Carrying a lower bound's operators from one geometry to the next: three empty orbitals and three lone pairs of GeSe at 5.40 Å

GeSe, with its nuclei 5.40 Å apart along z. We keep 6 electrons in 6 localized RHF/def2-SVP orbitals, and freeze the other 60. Filled in the mean field: 1 = s(Ge), 2 = py(Se), 3 = pz(Ge). Empty: 4 = pz(Se), 5 = px(Ge), 6 = py(Ge).

Let a_p and b_p remove an up and a down electron from orbital p, and E_pq = a_p†a_q + b_p†b_q. Then H = Σ h_pq E_pq + ½ Σ (pq|rs) (E_pq E_rs − δ_qr E_ps) is defined by these rounded integrals, with h_pq = h_qp and (pq|rs) = (qp|rs) = (rs|pq). Any others are set to zero. That can drop small repulsion integrals, apart from their mean field, which we add to h. With that and the rounding, this H is only a model of the active space. Energies are in millihartree.
h11 = −1791, h22 = −1180, h33 = −1402, h44 = −1197, h55 = −1421, h66 = −1422, h13 = −26, h14 = −8, h34 = −18
(11|11) = 407, (11|22) = 97, (11|33) = 349, (11|44) = 103, (11|55) = 365, (11|66) = 365, (22|22) = 427, (22|33) = 102, (22|44) = 376, (22|55) = 95, (22|66) = 95, (33|33) = 336, (33|44) = 108, (33|55) = 309, (33|66) = 309, (44|44) = 424, (44|55) = 100, (44|66) = 100, (55|55) = 362, (55|66) = 320, (66|66) = 362
(13|13) = 74, (15|15) = 79, (16|16) = 79, (24|24) = 24, (34|34) = 4, (35|35) = 20, (36|36) = 20, (56|56) = 21
(11|14) = 3, (11|34) = 22, (22|13) = 13, (22|34) = −20, (33|14) = 2, (33|34) = 19, (44|13) = 14, (44|34) = −23, (55|14) = 3, (55|34) = 18, (66|14) = 3, (66|34) = 18
(13|14) = 7, (23|24) = −2, (35|45) = 2, (36|46) = 2

E₀ is the lowest energy of this finite-basis H for 6 electrons with total spin 0. ⟨H⟩ is linear in the moments γ_pq = ⟨E_pq⟩ and Γ(pq|rs) = ⟨E_pq E_rs⟩ − δ_qr γ_ps, the spin-free one- and two-electron reduced density matrices (RDMs). As H is real, we can take the state to be real, with γ_pq = γ_qp and Γ(pq|rs) = Γ(rs|pq) = Γ(qp|sr). Minimizing ⟨H⟩ over all values of the moments that meet a chosen set of necessary conditions is a semidefinite program, and gives a lower bound (the variational 2-RDM method, or bootstrap).

Our operators are the excitations E_pq, the triplet excitations M_pq = √6 b_p†a_q, the singlet pairs S_pq = b_q a_p + b_p a_q, the triplet pairs T_pq = √6 a_q a_p, the hole pairs S† and T†, and c_p = √2 a_p and c†. The square roots only clear fractions. Averaging a state over all directions of its spin leaves γ and Γ unchanged, so we always do so, for trial states too. Then γ and Γ determine the averages of our operators' products. Normal ordering gives
⟨E_pq†E_rs⟩ = δ_pr γ_qs + Γ(qp|rs)
⟨M_pq†M_rs⟩ = 3δ_pr γ_qs − Γ(qp|rs) − 2Γ(qs|rp)
⟨S_pq†S_rs⟩ = Γ(pr|qs) + Γ(ps|qr)
⟨T_pq†T_rs⟩ = Γ(pr|qs) − Γ(ps|qr)
For holes, add 2δ_pq w_rs + 2δ_rs w_pq − δ_ps w_rq − δ_rq w_ps to each Γ(pq|rs), where w = δ − γ.

The N-representability conditions that we impose are:
- Sum rules, two for the number of electrons and one for the total spin: Σ γ_pp = 6, Σ_r Γ(pq|rr) = 5γ_pq and Σ_r Γ(pr|rq) = −γ_pq.
- Box bounds: 0 ≤ γ_pp ≤ 2, 0 ≤ Γ(pp|qq) ≤ 4, and any other γ is within ±1 and Γ within ±2.
- ⟨A†A⟩ ≥ 0 for each single operator A above.
- The square O†O has ⟨O†O⟩ ≥ 0 for every real combination O of the operators in a chosen basis, so that their moment matrix ⟨A†B⟩ is positive semidefinite. It has a block for each type of operator, and the constant 1 counts as type E. Complete blocks give the P (S, T), Q (S†, T†) and G (E, M) conditions.

This H is small enough to diagonalize, so we do that first. To make a trial state, we take the main kets of the exact lowest state, and optimize and round their amplitudes. This trial state, which we don't normalize, gives an upper bound. In its kets, pq creates the singlet pair a_p†b_q† + a_q†b_p†, and pp creates a_p†b_p†.
ψ = 50|11 23 46⟩ + 24|11 24 36⟩ + 7|11 26 33⟩ − 6|23 46 55⟩ − 3|11 26 44⟩ − 3|24 36 55⟩
Its energy is U ≈ −5668.462. The orbitals hold 1.97, 1.00, 1.01, 0.99, 0.03 and 1.00 electrons. By the gap we mean U minus the lower bound, and by a gain or loss a rise or fall of the lower bound. We also solve with complete blocks beforehand, and use that bound and E₀ to judge our progress and decide when to stop.

We start from 72 operators, and add 6 by a quick search that, after each solve, takes the candidate with the highest estimated gain per operator. That gives this basis:
Complete blocks: M, S, T†
Block E: 1, E22, E34, E44, E55, E66
The bound is then −5737.8.

At each step we look for single operators or small groups that would rule out the current minimizer, and shortlist them, mainly by cheap estimates that use ψ. We try each candidate by solving again, and keep the one that raises the bound most per operator. Those that we show or work through are picked afterwards: the winner, and a sample that favours large gains and violations. Choices are made before rounding, and ties or very near ties are broken arbitrarily. Gains, losses and computed bounds follow from the rounded gaps, so a very small gain or loss shows as zero. Moments, matrix entries, weights and other diagnostics are each rounded from unrounded values, so they can disagree in the last digits, or show as zero when small. Numbers are computed in floating point unless they are called proved. Proved bounds are rounded outwards, and the windows between them come from the printed numbers, as do percentages. By the minimizer we mean the optimal moments, taken near their analytic centre if they aren't unique.

In tables, O combines the new operators, and perhaps some already in the basis, so that its square has a negative average at the minimizer.

Steps 1 to 3, showing only what we keep:
step | gap | add | O | ⟨O†O⟩ | in ψ | gain
1 | 69.3 | S11†, S33†, S55†, S66† | S11† + 0.4 S66† + 0.3 S33† + 0.3 S55† | −0.83 | 0.13 | 38.5
2 | 30.8 | E13 | E13 + 0.7 E22 − 0.7 E66 | −0.76 | 0.014 | 8.1
3 | 22.69 | E43 | E44 − 0.4 E66 − 0.3 E43 − 0.2 E34 − 0.7 | −0.078 | 0.12 | 7.21

The dual solution is a certificate: it writes ⟨H⟩ as the bound plus nonnegative terms, such as weighted squares. A term's slack is its value in ψ, so the slacks add up to the gap and show where the bound, or ψ, falls short. In a tight certificate, an operator's square can therefore have a large weight only if the operator nearly annihilates ψ. A certificate's split into squares isn't unique, so squares that we quote in different places can come from different splits. If a square averages to −v at the minimizer, forcing it up to zero should raise the bound by about kv²/2, where k is its stiffness. A new operator often gains more than that, since it allows other squares too. One extra solve gives the stiffness of every square: 1/k = gᵀ(∇²Φ)⁻¹g, where g is the gradient of that average with respect to the independent moments, and Φ = −μ Σ log det is the interior-point solver's barrier, summed over the blocks and scalar inequalities, at the central path's point with μ = gap/200. These estimates can be a poor guide, so we leave them out at steps where box bounds account for much of the gap.

Step 4. The gap is 15.48. We try 15 candidates, and show 7.
Terms with most slack, taking at most one from each block: the square of E44 + 0.97 E22 − 0.11 E34 − 2.07 + … with weight 218 has 4.6; the square of S11† + 0.2 S66† + 0.19 S33† + 0.19 S55† with weight 95 has 2.0; the square of M14 + 0.29 M11 − 0.24 M13 − 0.2 M31 + … with weight 8.0 has 1.4.
add | lowest eigenvector of the enlarged matrix | eigenvalue −v | eigenvector's square in ψ | k | kv²/2 | gain
E11 | 0.7 E22 − 0.4 E55 − 0.3 E11 − 0.3 E66 + … | −0.023 | 0.034 | 97 | 0.03 | 0.01
E12, E32, E42 | 0.9 E42 + 0.4 E12 − 0.3 E32 | −0.21 | 0.093 | 42 | 0.93 | 1.26
E14 | 0.6 E14 − 0.5 E22 + 0.4 E66 + 0.3 E55 + … | −0.19 | 0.043 | 39 | 0.70 | 0.72
E23, E24 | 0.9 E24 − 0.4 E23 | −0.057 | 0.17 | 130 | 0.21 | 0.15
E33 | 0.6 E44 − 0.5 E33 − 0.5 E22 − 0.3 E34 + … | −0.043 | 0.10 | 21 | 0.02 | 0.01
S34† | 0.9 S11† + 0.3 S34† + 0.3 S33† + 0.1 S55† + … | −0.18 | 0.15 | 96 | 1.6 | 2.35
S44† | 0.7 S44† + 0.6 S11† + 0.3 S33† + 0.1 S55† + … | −0.19 | 0.024 | 26 | 0.47 | 0.53
We keep S34†, which puts a singlet pair into pz(Ge) and pz(Se).

Step 5. The gap is 13.13. We try 14 candidates, and show 8.
(a) The minimizer has Γ(14|66) = −0.18 (0.00 in ψ; coefficient 6 in ⟨H⟩, counting every term with this moment), Γ(14|22) = 0.20 (0.00 in ψ; coefficient 0 in ⟨H⟩), γ66 = 0.66 (1.00 in ψ), γ22 = 1.04, γ44 = 1.08, Γ(14|41) = −1.01, Γ(22|22) = 0.08, Γ(22|66) = 0.66 and Γ(66|66) = 0.01. For O = E14 + 0.6 E66 − 0.5 E22,
⟨O†O⟩ = [γ44 + Γ(14|41)] + 0.36[γ66 + Γ(66|66)] + 0.25[γ22 + Γ(22|22)] + 1.2Γ(14|66) − Γ(14|22) − 0.6Γ(22|66) = 0.07 + 0.24 + 0.28 − 0.22 − 0.20 − 0.40 = −0.23, against 0.024 in ψ.
Adding E14 would give the enlarged matrix the lowest eigenvalue −0.24, whose eigenvector's square has stiffness 41, which suggests a gain of 1.2. It gains 0.94.
(b) The minimizer has Γ(24|24) = −0.11 (0.00 in ψ; coefficient 24 in ⟨H⟩) and Γ(44|44) = 0.17. For O = S22† + S44†,
⟨O†O⟩ = [4 − 4γ22 + 2Γ(22|22)] + [4 − 4γ44 + 2Γ(44|44)] + 4Γ(24|24) = 0.00 + 0.02 − 0.44 = −0.42, against 0.051 in ψ.
Adding S22† and S44† would give eigenvalue −0.28 and stiffness 120, so we expect 4.7. They gain 4.47, and separately they gain 0.02 and 1.33.
(c) The minimizer has Γ(23|42) = 0.56 (0.14 in ψ; coefficient −4 in ⟨H⟩), Γ(12|24) = −0.19 (0.00 in ψ; coefficient 0 in ⟨H⟩), Γ(12|21) = −0.98, Γ(12|23) = −0.02, Γ(23|32) = 0.29 and Γ(24|42) = −0.96. For O = E42 + 0.6 E12 − 0.4 E32,
⟨O†O⟩ = [γ22 + Γ(24|42)] + 0.36[γ22 + Γ(12|21)] + 0.16[γ22 + Γ(23|32)] + 1.2Γ(12|24) − 0.8Γ(23|42) − 0.48Γ(12|23) = 0.08 + 0.02 + 0.21 − 0.23 − 0.45 + 0.01 = −0.36, against 0.15 in ψ.
Adding E12, E32 and E42 would give eigenvalue −0.24 and stiffness 28, so we expect 0.81. They gain 0.97, though none of them helps alone.
Gains from other candidates: E11 → 0.22; E32 and E42 → 0.74; S13† → 0.03; S14† → 0.03; S44† → 1.33.
We keep S22† and S44†. The new certificate has S44† in the square of S44† + 0.23 S22† − 0.15 S34† + 0.03 S33† + …, with weight 27, and its cross terms with S44† supply all of the coefficient 24 of Γ(24|24) in ⟨H⟩.

With 9 operators added, the gap is 8.66. We stop here, and accept this gap against the 4.55 that complete blocks would leave. We try removing each operator in turn, and drop 43 that add little. We keep these, with a gap of 8.98:
Block E: 1, E13, E22, E34, E43, E44, E55, E66
Block M: M11, M12, M13, M14, M15, M16, M22, M31, M33, M34, M42, M43, M45, M46, M51
Block S: all but S12, S13, S15, S16, S22, S25, S26, S44 and S56
Block S†: S11†, S22†, S33†, S34†, S44†, S55†, S66†
Block T†: T12†, T24†

The sum-of-squares certificate for the conditions that we chose, rounded to rational numbers and verified in exact arithmetic, proves E₀ ≥ −5677.44. These are some of its main squares:
weight | operator | slack
216 | E22 + 0.98 E44 − 0.12 E34 − 2.06 + … | 2.8
111 | S11† + 0.17 S66† + 0.17 S55† + 0.16 S33† + … | 1.2
26 | S44† − 0.16 S34† + 0.03 S33† | 0.05
3.8 | S55 + 0.53 S66 + 0.52 S33 + 0.18 S11 + … | 0.1
To see why E22 and the constant go together, note that E22|11 23 46⟩ = |11 23 46⟩. So this ket of ψ is annihilated by E22 − 1. Its square averages to 0 in ψ, against 1.0 for E22 alone.
Note that S11†|23 46 55⟩ = S55†|11 23 46⟩. These kets have amplitudes −6 and 50 in ψ, so they cancel in S11† + 0.12 S55†. Its square averages to 0.00089 in ψ, against 0.056 for S11† alone.
Note that S55|23 46 55⟩ = S11|11 23 46⟩. These kets have amplitudes −6 and 50 in ψ, so they cancel in S55 + 0.12 S11. Its square averages to 0.00089 in ψ, against 0.056 for S55 alone.

With the trial state, we have proved −5677.44 ≤ E₀ ≤ −5668.46, a window of 8.98. Our earlier diagonalization gave E₀ ≈ −5668.75, so the lower bound is off by 8.69 and the upper by 0.29.

The next geometry: 6 electrons in 6 orbitals of GeSe at 2.55 Å. The orbitals are now 1 = s(Ge), 2 = σ(Ge–Se), 3 = πy(Ge–Se), 4 = σ*(Ge–Se), 5 = πx*(Ge–Se), 6 = πy*(Ge–Se). We number each geometry's orbitals to match the last as well as we can, by their names, integrals and mean-field density, and carry each operator over by those numbers. H now has these integrals:
h11 = −1902, h22 = −2069, h33 = −1681, h44 = −1589, h55 = −1616, h66 = −1596, h12 = −162, h14 = −129, h24 = 3, h36 = −16
(11|11) = 431, (11|22) = 266, (11|33) = 199, (11|44) = 290, (11|55) = 335, (11|66) = 335, (22|22) = 435, (22|33) = 327, (22|44) = 355, (22|55) = 281, (22|66) = 281, (33|33) = 354, (33|44) = 289, (33|55) = 230, (33|66) = 245, (44|44) = 328, (44|55) = 279, (44|66) = 279, (55|55) = 320, (55|66) = 287, (66|66) = 320
(12|12) = 18, (13|13) = 9, (14|14) = 42, (15|15) = 65, (16|16) = 65, (23|23) = 28, (24|24) = 84, (25|25) = 9, (26|26) = 9, (34|34) = 13, (35|35) = 6, (36|36) = 56, (45|45) = 16, (46|46) = 16, (56|56) = 16
(11|12) = −4, (11|14) = −24, (11|24) = 77, (11|36) = 66, (22|12) = 32, (22|14) = 50, (22|24) = −26, (22|36) = −15, (33|12) = 13, (33|14) = 34, (33|24) = −57, (33|36) = −60, (44|12) = 17, (44|14) = 26, (44|24) = −7, (44|36) = −5, (55|12) = 12, (55|14) = 12, (55|24) = 37, (55|36) = 29, (66|12) = 12, (66|14) = 12, (66|24) = 37, (66|36) = 37
(12|14) = 25, (12|24) = 10, (12|36) = 4, (13|16) = 24, (13|23) = 5, (13|26) = 5, (13|34) = 4, (13|46) = 5, (14|24) = −5, (14|36) = −6, (15|25) = 8, (15|45) = 11, (16|23) = 13, (16|26) = 8, (16|34) = 5, (16|46) = 11, (23|26) = 2, (23|34) = −9, (23|46) = 15, (24|36) = 53, (25|45) = 8, (26|34) = 9, (26|46) = 8, (35|56) = 4

As before, we first diagonalize H, solve with complete blocks, and make a trial state:
ψ = 100|11 22 33⟩ − 19|11 22 66⟩ + 15|11 22 36⟩ − 10|22 33 55⟩ − 9|11 33 44⟩ − 8|22 33 66⟩ − 7|11 24 36⟩ + 4|11 24 66⟩ − 4|22 33 44⟩ + 3|11 23 46⟩ − 3|11 24 33⟩ + 3|14 22 36⟩ + 2|11 44 66⟩ − 2|12 33 44⟩ + 2|14 22 33⟩ − 2|14 22 66⟩ − 2|22 36 44⟩ − 2|22 36 55⟩ + 2|22 55 66⟩ + |24 36 55⟩
Its energy is U ≈ −7074.219, and its correlation energy, counted from its first ket, is 48. The orbitals hold 1.96, 1.95, 1.86, 0.06, 0.02 and 0.15 electrons.

With the same 44 operators, the bound is −9437 and the gap is 2363. This is what removing some of them would lose, for the last H and for this one:
operator | loss before | loss now
M11 | 13.48 | 111
M13 | 2.81 | 187
M16 | 11.67 | 189
M45 | 11.99 | 13
M46 | 11.67 | 17
S44† | 51.2 | 279

Steps 1 and 2, showing only what we keep:
step | gap | add | O | ⟨O†O⟩ | in ψ | gain
1 | 2363 | E24 | E24 + 0.9 E55 | −3.2 | 0.11 | 363
2 | 2000 | E36 | E36 + 0.7 E24 + 0.7 E44 | −5.5 | 0.39 | 394

Step 3. The gap is 1606. We try 29 candidates, and show 13.
Terms with most slack: 248(1 − γ12) has 244; 88(2 + Γ(24|36)) has 151; 56(2 + Γ(11|36)) has 136.
(a) The minimizer has γ12 = 1 (0.02 in ψ; coefficient −324 in ⟨H⟩) and Γ(14|42) = 2 (−0.03 in ψ; coefficient −10 in ⟨H⟩). For A = T24† and B = T14†,
⟨A†A⟩ = 6 − 3γ22 − 3γ44 + Γ(22|44) − Γ(24|42) = 0.68
⟨A†B⟩ = −3γ12 + Γ(12|44) − Γ(14|42) = −7, ⟨B†B⟩ = 6 − 3γ11 − 3γ44 + Γ(11|44) − Γ(14|41) = 2.07
So O = A + 0.9B has ⟨O†O⟩ = −10, against 0.1 in ψ.
Adding T14† would constrain γ12, Γ(11|24), Γ(12|44) and Γ(14|42), whose box-bound terms have slack 244 + 132 + 44 + 19 = 439. It gains 88.
(b) The minimizer has Γ(11|36) = −2 (0.42 in ψ; coefficient 132 in ⟨H⟩), Γ(11|24) = −2 (−0.21 in ψ; coefficient 154 in ⟨H⟩), Γ(11|11) = 0.68 (1.95 in ψ), γ11 = 0.90, γ44 = 0.44, γ66 = 1.10, Γ(24|42) = 0.13, Γ(24|63) = 0.15 and Γ(36|63) = −0.03. For O = E11 + 0.9 E24 + 0.7 E36,
⟨O†O⟩ = [γ11 + Γ(11|11)] + 0.81[γ44 + Γ(24|42)] + 0.49[γ66 + Γ(36|63)] + 1.8Γ(11|24) + 1.4Γ(11|36) + 1.26Γ(24|63) = 1.58 + 0.46 + 0.52 − 3.60 − 2.80 + 0.19 = −3.65, against 4.4 in ψ.
Adding E11 would constrain Γ(11|36) and Γ(11|24), whose box-bound terms have slack 136 + 132 = 268. It gains 439.
Gains from other candidates: E11, E33 and E42 → 630; E14 → 114; E26 → 93; E33 → 439; E62 → 107; E63 → 203; M36 → 127; M62 → 142; M63 → 133; S12 → 242; T12 and T14 → 107.
We keep E11, which counts the electrons in s(Ge). The new certificate has E11 in the square of E24 + 0.98 E11 + 0.83 E55 − 2.06 + …, with weight 103.

Step 4. The gap is 1167. We try 29 candidates, and show 10.
Slack in each block or other part of the certificate, leaving out any that rounds to zero: box bounds 941, single operators 5, E 49, M 28, S 86, S† 58.
Terms with most slack: 247(1 − γ12) has 243; 88(2 + Γ(24|36)) has 151; 31(2 + Γ(12|44)) has 62.
The off-diagonal moments that lower the minimizer's energy most, relative to ψ, are γ12 = 1 (0.02 in ψ; coefficient −324 in ⟨H⟩), Γ(11|36) = −1.73 (0.42 in ψ; coefficient 132 in ⟨H⟩) and Γ(24|36) = −2 (−0.28 in ψ; coefficient 106 in ⟨H⟩).
add | O | ⟨O†O⟩ | in ψ | gain
E12 | E12 + 0.8 E44 + 0.6 E36 | −5.4 | 0.20 | 276
E14 | E14 − 0.9 E24 | −3.0 | 0.12 | 139
E61 | E34 + 0.9 E61 | −2.6 | 1.4 | 25
E63 | E24 + E63 + 0.6 E66 | −4.6 | 1.6 | 242
M21 | M21 − 0.8 M42 | −6.4 | 3.8 | 231
M26 | M13 − 0.9 M26 | −8.8 | 0.17 | 128
M52 | M15 − 0.8 M52 | −6.9 | 3.8 | 27
M62 | M62 − 0.8 M13 − 0.8 M16 | −15 | 5.6 | 117
S12† | S12† + 0.7 S33† + 0.7 S66† | −11 | 1.1 | 230
T14† | T14† + T24† | −13 | 0.1 | 112
We keep E12, which moves an electron from σ(Ge–Se) to s(Ge). Since E12 puts an electron into the nearly full s(Ge), it nearly annihilates ψ, and its square averages to only 0.041 there. The new certificate has E12 in the square of E12 + 0.51 E22 + 0.15 E44 − 0.75 + …, with weight 102, and its cross terms with E12 supply 31 of the coefficient 34 of Γ(12|44) in ⟨H⟩.

Step 5. The gap is 891. We try 30 candidates, and show 12.
(a) The minimizer has Γ(13|23) = −2 (0.00 in ψ; coefficient 10 in ⟨H⟩), Γ(16|26) = −2 (0.00 in ψ; coefficient 16 in ⟨H⟩), Γ(11|22) = 1.02 (3.83 in ψ), Γ(12|21) = −0.10, Γ(33|33) = 0.56, Γ(36|36) = −0.77 and Γ(66|66) = 1.11. For O = S12 + 0.8 S33 + 0.7 S66,
⟨O†O⟩ = [Γ(11|22) + Γ(12|21)] + 1.28Γ(33|33) + 0.98Γ(66|66) + 3.2Γ(13|23) + 2.8Γ(16|26) + 2.24Γ(36|36) = 0.92 + 0.72 + 1.09 − 6.40 − 5.60 − 1.72 = −10.99, against 3.5 in ψ.
Adding S12 would constrain Γ(16|23), Γ(16|26), Γ(15|25), Γ(13|23) and Γ(13|26), whose box-bound terms have slack 52 + 32 + 32 + 20 + 20 = 156. It gains 152.
(b) The minimizer has Γ(16|23) = −2 (0.00 in ψ; coefficient 26 in ⟨H⟩), Γ(13|26) = −2 (0.00 in ψ; coefficient 10 in ⟨H⟩), γ22 = 0.90 (1.95 in ψ), γ33 = 0.90, Γ(11|33) = 0.72, Γ(13|31) = −0.28, Γ(22|66) = 0.90 and Γ(26|62) = −0.90. For O = M13 − M62,
⟨O†O⟩ = [3γ33 − 2Γ(11|33) − Γ(13|31)] + [3γ22 − 2Γ(22|66) − Γ(26|62)] + 2[Γ(13|26) + 2Γ(16|23)] = 1.54 + 1.80 − 12.00 = −8.66, against 5.6 in ψ.
Adding M62 would constrain Γ(24|36), Γ(16|23), Γ(16|26), Γ(23|46) and 2 more, whose box-bound terms have slack 151 + 52 + 32 + 24 + 40 = 299. It gains 123.
(c) The minimizer has Γ(12|36) = −2 (0.00 in ψ; coefficient 8 in ⟨H⟩), Γ(24|36) = −2 (−0.28 in ψ; coefficient 106 in ⟨H⟩), Γ(12|42) = −0.87 (0.00 in ψ; coefficient 20 in ⟨H⟩), γ44 = 0.50, Γ(24|42) = 0.50 and Γ(36|63) = 0.43. For O = E63 + 0.9 E12 + 0.9 E24,
⟨O†O⟩ = [γ33 + Γ(36|63)] + 0.81[γ22 + Γ(12|21)] + 0.81[γ44 + Γ(24|42)] + 1.8Γ(12|36) + 1.8Γ(24|36) + 1.62Γ(12|42) = 1.33 + 0.65 + 0.81 − 3.60 − 3.60 − 1.41 = −5.82, against 1.5 in ψ.
Adding E63 would constrain Γ(24|36), γ36 and Γ(12|36), whose box-bound terms have slack 151 + 21 + 16 = 188. It gains 308.
Gains from other candidates: E42 → 261; E62 → 163; M24 → 76; M32 → 73; M36 → 147; M61 → 45; M63 → 147; S12† → 91; T13†, T16† and T34† → 77.
We keep E63, which moves an electron from πy(Ge–Se) to πy*(Ge–Se). The new certificate has E63 in the square of E24 + 0.79 E11 + 0.36 E63 − 2.35 + …, with weight 122, and its cross terms with E63 supply 69 of the coefficient 132 of Γ(11|36) in ⟨H⟩.

Steps 6 to 10, showing only what we keep:
step | gap | add | O | ⟨O†O⟩ | in ψ | gain
6 | 583 | S12 | S12 + 0.7 S55 + 0.6 S33 | −8.1 | 3.2 | 128
7 | 455 | M63 | M63 + 0.9 M22 − 0.6 M42 | −8.1 | 7.1 | 87
8 | 368 | S26 | S26 + S34 | −4.1 | 0.18 | 65
9 | 303 | E14 | E14 − 0.7 E36 − 0.6 E63 | −2.5 | 0.43 | 59
10 | 244.1 | M26 | M31 − 0.9 M26 | −3.9 | 0.46 | 54.3

With 10 operators added, the gap is 189.8. We stop here to keep the program small. We try removing each operator in turn, and drop 9 that add little. We keep these, with a gap of 193.2:
Block E: 1, E11, E12, E14, E22, E24, E36, E44, E55, E63, E66
Block M: M11, M12, M13, M14, M16, M22, M26, M31, M33, M34, M42, M43, M46, M63
Block S: all but S13, S15, S16, S22, S25, S35, S44, S45 and S56
Block S†: S11†, S22†, S33†, S44†, S55†, S66†
Block T†: T12†, T24†

The sum-of-squares certificate for the conditions that we chose, rounded to rational numbers and verified in exact arithmetic, proves E₀ ≥ −7267.5. These are some of its main squares:
weight | operator | slack
144 | E24 + 0.76 E11 + 0.56 E66 − 1.64 + … | 16
108 | E22 + 0.56 E12 + 0.52 E44 − 3.15 + … | 5
42 | S11† + 0.35 S66† + 0.34 S33† + 0.29 S55† + … | 20
41 | S22† + 0.48 S44† + 0.13 S33† + … | 25
Since E24 puts an electron into the nearly full σ(Ge–Se), it nearly annihilates ψ, and its square averages to only 0.075 there.

With the trial state, we have proved −7267.5 ≤ E₀ ≤ −7074.2, a window of 193.3, or 4.0 times ψ's correlation energy. Our earlier diagonalization gave E₀ ≈ −7075.4, so the lower bound is off by 192.1 and the upper by 1.2.

The next geometry: 6 electrons in 6 orbitals of GeSe at 1.89 Å. The orbitals are now 1 = sp(Ge), 2 = σ(Ge–Se), 3 = πy(Ge–Se), 4 = σ*(Ge–Se), 5 = πx*(Ge–Se), 6 = πy*(Ge–Se). H now has these integrals:
h11 = −1917, h22 = −2712, h33 = −1969, h44 = −1561, h55 = −1699, h66 = −1688, h12 = −140, h14 = −161, h24 = 24, h36 = −20
(11|11) = 433, (11|22) = 283, (11|33) = 234, (11|44) = 301, (11|55) = 326, (11|66) = 326, (22|22) = 576, (22|33) = 400, (22|44) = 404, (22|55) = 325, (22|66) = 325, (33|33) = 375, (33|44) = 319, (33|55) = 273, (33|66) = 294, (44|44) = 341, (44|55) = 300, (44|66) = 300, (55|55) = 324, (55|66) = 293, (66|66) = 324
(12|12) = 7, (13|13) = 10, (14|14) = 38, (15|15) = 60, (16|16) = 60, (23|23) = 56, (24|24) = 63, (25|25) = 10, (26|26) = 10, (34|34) = 17, (35|35) = 7, (36|36) = 61, (45|45) = 21, (46|46) = 21, (56|56) = 16
(11|12) = 5, (11|14) = −28, (11|24) = 49, (11|36) = 62, (22|12) = 10, (22|14) = 62, (22|24) = −38, (22|36) = −18, (33|12) = 4, (33|14) = 42, (33|24) = −40, (33|36) = −45, (44|12) = 7, (44|14) = 27, (44|24) = −10, (44|36) = −2, (55|12) = 10, (55|14) = 17, (55|24) = 15, (55|36) = 18, (66|12) = 10, (66|14) = 17, (66|24) = 15, (66|36) = 25
(12|14) = 11, (12|24) = 14, (12|36) = 10, (13|16) = 24, (13|23) = 7, (13|26) = 7, (13|34) = 7, (13|46) = 7, (14|24) = −7, (14|36) = −8, (15|25) = 9, (15|45) = 15, (16|23) = 22, (16|26) = 9, (16|34) = 9, (16|46) = 15, (23|34) = −7, (23|46) = 26, (24|36) = 46, (25|45) = 6, (26|34) = 12, (26|46) = 6, (34|46) = 2, (35|56) = 3

As before, we first diagonalize H, solve with complete blocks, and make a trial state:
ψ = 200|11 22 33⟩ − 21|11 22 66⟩ − 18|22 33 55⟩ − 16|22 33 66⟩ + 7|11 22 36⟩ − 7|11 33 44⟩ − 5|11 24 36⟩ − 5|22 33 44⟩ − 3|11 22 44⟩ + 3|14 22 33⟩ + 3|14 22 36⟩ + 2|11 23 46⟩ + 2|11 24 66⟩ − 2|12 33 44⟩ − 2|16 22 34⟩ − 2|22 36 55⟩ + 2|22 55 66⟩ − |14 22 66⟩ − |24 33 66⟩
Its energy is U ≈ −8316.841, and its correlation energy, counted from its first ket, is 27. The orbitals hold 1.97, 1.99, 1.97, 0.01, 0.02 and 0.04 electrons.

With the same 45 operators, the bound is −8447.0 and the gap is 130.2. This is what removing some of them would lose, for the last H and for this one:
operator | loss before | loss now
1 | 270 | 122.9
E44 | 185 | 73.2
E63 | 257 | 107.9
M13 | 35.8 | 56.9
M14 | 68.7 | 72.2
M34 | 13.6 | 61.3
M46 | 16.9 | 31.8
S14 | 93.2 | 121.5
S55† | 65.6 | 52.2
T24† | 19.7 | 1.5

Step 1. The gap is 130.2. We try 30 candidates, and show 6.
Off the diagonal, the energy is lowered most by Γ(16|32) = −0.83 (0.00 in ψ; coefficient 44 in ⟨H⟩), Γ(45|45) = −1.63 (0.00 in ψ; coefficient 21 in ⟨H⟩), γ12 = 0.10 (0.00 in ψ; coefficient −280 in ⟨H⟩) and Γ(46|46) = −1.01 (0.01 in ψ; coefficient 21 in ⟨H⟩).
add | eigenvector | −v | in ψ | k | kv²/2 | gain
E16, E23 | 0.7 E23 + 0.7 E16 | −0.80 | 0.011 | 95 | 30 | 24.9
E16, E23, E31 | 0.7 E23 + 0.5 E31 + 0.5 E16 | −1.2 | 0.02 | 34 | 24 | 31.6
M45, M54 | 0.7 M54 − 0.7 M45 | −4.8 | 0.05 | 2.1 | 24 | 12.6
M64 | 0.7 M64 − 0.7 M46 − 0.1 M31 + 0.09 M13 + … | −2.9 | 0.08 | 1.2 | 5.0 | 11.3
S44 | 0.7 S44 + 0.6 S55 + 0.3 S66 + 0.03 S36 + … | −3.7 | 0.05 | 6.8 | 47 | 32.8
S12† | 0.7 S12† + 0.7 S33† + 0.09 S11† + 0.06 S66† + … | −1.8 | 0.02 | 6.3 | 10 | 13.1
We keep S44, which takes a singlet pair from σ*(Ge–Se).

Step 2. The gap is 97.4. We try 31 candidates, and show 10.
Slack by part: single operators 2, E 13, M 36, S 34, S† 12.
Terms with most slack: the square of M12 + 0.65 M11 − 0.42 M63 + 0.4 M14 + … with weight 27 has 31; the square of S36 − 0.82 S14 − 0.74 S12 − 0.58 S66 + … with weight 11 has 18; the square of E24 + 0.83 E11 + 0.6 E66 − 1.42 + … with weight 112 has 10.
(a) The minimizer has Γ(13|23) = −0.87 (0.00 in ψ; coefficient 14 in ⟨H⟩), γ22 = 1.93, γ33 = 1.93, Γ(11|33) = 3.37, Γ(13|31) = −1.65, Γ(22|33) = 3.79 and Γ(23|32) = −1.93. For O = M32 − 0.9 M13,
⟨O†O⟩ = [3γ22 − 2Γ(22|33) − Γ(23|32)] + 0.81[3γ33 − 2Γ(11|33) − Γ(13|31)] + 5.4Γ(13|23) = 0.14 + 0.57 − 4.70 = −3.99, against 0.16 in ψ.
Adding M32 would give eigenvalue −2.6 and stiffness 4.3, so we expect 15. It gains 14.0.
(b) The minimizer has γ11 = 1.74. For O = M23 − M31,
⟨O†O⟩ = [3γ33 − 2Γ(22|33) − Γ(23|32)] + [3γ11 − 2Γ(11|33) − Γ(13|31)] + 6Γ(13|23) = 0.14 + 0.13 − 5.22 = −4.95, against 0.10 in ψ.
Adding M23 would give eigenvalue −2.7 and stiffness 2.8, so we expect 10. It gains 20.7.
Gains from other candidates: E16 and E23 → 29.9; E21 → 3.2; M24 → 7.6; M44 → 7.5; S13 → 11.0; S16 → 7.4; S12† → 16.4; S36† → 4.9.
We keep M23, which moves an electron from πy(Ge–Se) to σ(Ge–Se) and flips its spin.

Step 3. The gap is 76.7. We try 28 candidates, and show 9.
(a) The minimizer has Γ(12|36) = 0.48 (0.00 in ψ; coefficient 20 in ⟨H⟩), γ11 = 1.80, γ66 = 0.17, Γ(12|21) = −1.75 and Γ(36|63) = −0.05. For O = E21 − 0.9 E36,
⟨O†O⟩ = [γ11 + Γ(12|21)] + 0.81[γ66 + Γ(36|63)] − 1.8Γ(12|36) = 0.05 + 0.10 − 0.86 = −0.71, against 0.038 in ψ.
Adding E21 would give eigenvalue −0.51 and stiffness 160, so we expect 21. It gains 24.2.
(b) The minimizer has Γ(12|42) = −0.110 (0.00 in ψ; coefficient 28 in ⟨H⟩), Γ(22|22) = 1.923 (1.99 in ψ), γ22 = 1.942, γ44 = 0.05, Γ(11|44) = 0.01 and Γ(14|41) = 0.01. For O = S22† + 0.8 S14†,
⟨O†O⟩ = [4 − 4γ22 + 2Γ(22|22)] + 0.64[2 − γ11 − γ44 + Γ(11|44) + Γ(14|41)] + 3.2Γ(12|42) = 0.078 + 0.109 − 0.352 = −0.165, against 0.029 in ψ.
Adding S14† would give eigenvalue −0.17 and stiffness 210, so we expect 3.0. It gains 8.6.
(c) The minimizer has Γ(16|32) = −1.00 (0.00 in ψ; coefficient 44 in ⟨H⟩). For A = S13† and B = S26†,
⟨A†A⟩ = 2 − γ11 − γ33 + Γ(11|33) + Γ(13|31) = 0.03
⟨A†B⟩ = Γ(12|36) + Γ(16|32) = −0.51, ⟨B†B⟩ = 2 − γ22 − γ66 + Γ(22|66) + Γ(26|62) = 0
So O = A + B has ⟨O†O⟩ = −1.0, against less than 0.01 in ψ.
Adding S13† and S26† would give eigenvalue −0.50 and stiffness 160, so we expect 20. They gain 15.1, though neither helps alone.
Gains from other candidates: E42 → 8.5; M21 and M36 → 33.7; M32 → 9.8; M62 → 2.2; S13 → 1.3; T36† → 7.8.
We keep E21, which moves an electron from sp(Ge) to σ(Ge–Se).

Step 4. The gap is 52.5. We try 27 candidates, and show 7.
Slack by part: single operators 2, E 13, M 11, S 17, S† 10.
Terms with most slack: the square of E24 + 0.78 E11 + 0.62 E66 − 1.6 + … with weight 105 has 10; the square of S36 − 0.7 S14 − 0.65 S55 − 0.64 S66 + … with weight 15 has 8.
Off the diagonal, the energy is lowered most by Γ(16|23) = −0.53 (0.00 in ψ; coefficient 44 in ⟨H⟩), Γ(24|36) = −0.35 (−0.11 in ψ; coefficient 92 in ⟨H⟩) and γ12 = 0.06 (0.00 in ψ; coefficient −280 in ⟨H⟩).
add | eigenvector | −v | in ψ | k | kv²/2 | gain
E26, E31 | 0.7 E26 − 0.7 E31 | −1.0 | 0.01 | 21 | 11 | 6.6
M61 | 0.7 M23 − 0.5 M16 − 0.3 M26 + 0.3 M61 + … | −0.57 | 0.42 | 33 | 5.4 | 10.9
M32 | 0.7 M32 + 0.7 M16 + 0.1 M34 − 0.1 M13 + … | −1.3 | 0.06 | 3.1 | 2.6 | 10.9
S16 | 0.7 S16 + 0.5 S46 + 0.5 S34 + 0.2 S26 + … | −0.32 | 0.015 | 26 | 1.3 | 2.2
S23†, S34† | 0.8 S23† − 0.7 S34† | −0.22 | 0.009 | 120 | 2.9 | 3.4
S24† | 0.8 S22† − 0.5 S24† + 0.1 S44† + … | −0.044 | 0.042 | 500 | 0.5 | 1.7
T36† | 0.7 T36† − 0.7 T12† + 0.07 T24† | −1.5 | <0.01 | 8.2 | 9.2 | 7.3
We keep M61, which moves an electron from sp(Ge) to πy*(Ge–Se) and flips its spin. Note that M16|22 33 66⟩ = −M61|11 22 33⟩. These kets have amplitudes −16 and 200 in ψ, so they cancel in M16 − 0.08 M61. Its square averages to 0.0031 in ψ, against 0.040 for M16 alone. The new certificate has M61 in the square of M16 − 0.85 M13 − 0.79 M23 − 0.18 M61 + …, with weight 18, and its cross terms with M61 supply 20 of the coefficient 60 of Γ(16|16) in ⟨H⟩.

Steps 5 to 9, showing only what we keep:
step | gap | add | O | ⟨O†O⟩ | in ψ | gain
5 | 41.6 | E42 | E24 + 0.3 E12 + 0.2 E63 + 0.14 E42 | −0.027 | 0.065 | 7.7
6 | 33.9 | M24 | M24 + 0.9 M33 | −0.74 | 0.024 | 6.4
7 | 27.51 | M66 | M66 − 0.9 M14 | −0.46 | 0.025 | 4.72
8 | 22.79 | E41 | E14 − 0.6 E36 + 0.2 E41 − 0.2 E63 − 0.1 E42 | −0.023 | 0.073 | 2.67
9 | 20.12 | M21, M36 | M21 − 0.8 M36 − 0.7 M33 | −0.40 | 0.046 | 3.06

With 10 operators added, the gap is 17.06. We stop here to keep the program small. We try removing each operator in turn, and drop M12, S23, S26, T12† and T24†, which add little. The gap is then 17.61.

The sum-of-squares certificate for the conditions that we chose, rounded to rational numbers and verified in exact arithmetic, proves E₀ ≥ −8334.45. These are some of its main squares:
weight | operator | slack
194 | E24 + 0.37 E11 − 0.24 E14 − 0.92 + … | 2.0
95 | E36 + 0.43 E11 + 0.42 E55 − 1.31 + … | 1.1
76 | S11† + 0.3 S33† + 0.17 S22† + 0.13 S55† + … | 1.5
36 | S55 + 0.15 S44 + 0.15 S11 + 0.12 S12 + … | 1.6
Note that S11†|22 33 55⟩ = S55†|11 22 33⟩. These kets have amplitudes −18 and 200 in ψ, so they cancel in S11† + 0.09 S55†. Its square averages to 0.028 in ψ, against 0.060 for S11† alone.

With the trial state, we have proved −8334.45 ≤ E₀ ≤ −8316.84, a window of 17.61, or 65% of ψ's correlation energy. Our earlier diagonalization gave E₀ ≈ −8317.38, so the lower bound is off by 17.07 and the upper by 0.54.

Here is a summary, with the gap that each H has if we give it the final basis, or complete blocks:
distance in Å | gap at first | added | dropped | kept | gap then | with the final basis | with complete blocks
5.4 | 69.3 | 9 | 43 | 44 | 8.98 | 232.6 | 4.55
2.55 | 2363 | 10 | 9 | 45 | 193.2 | 47.5 | 8.11
1.89 | 130.2 | 10 | 5 | 50 | 17.61 | 17.61 | 3.90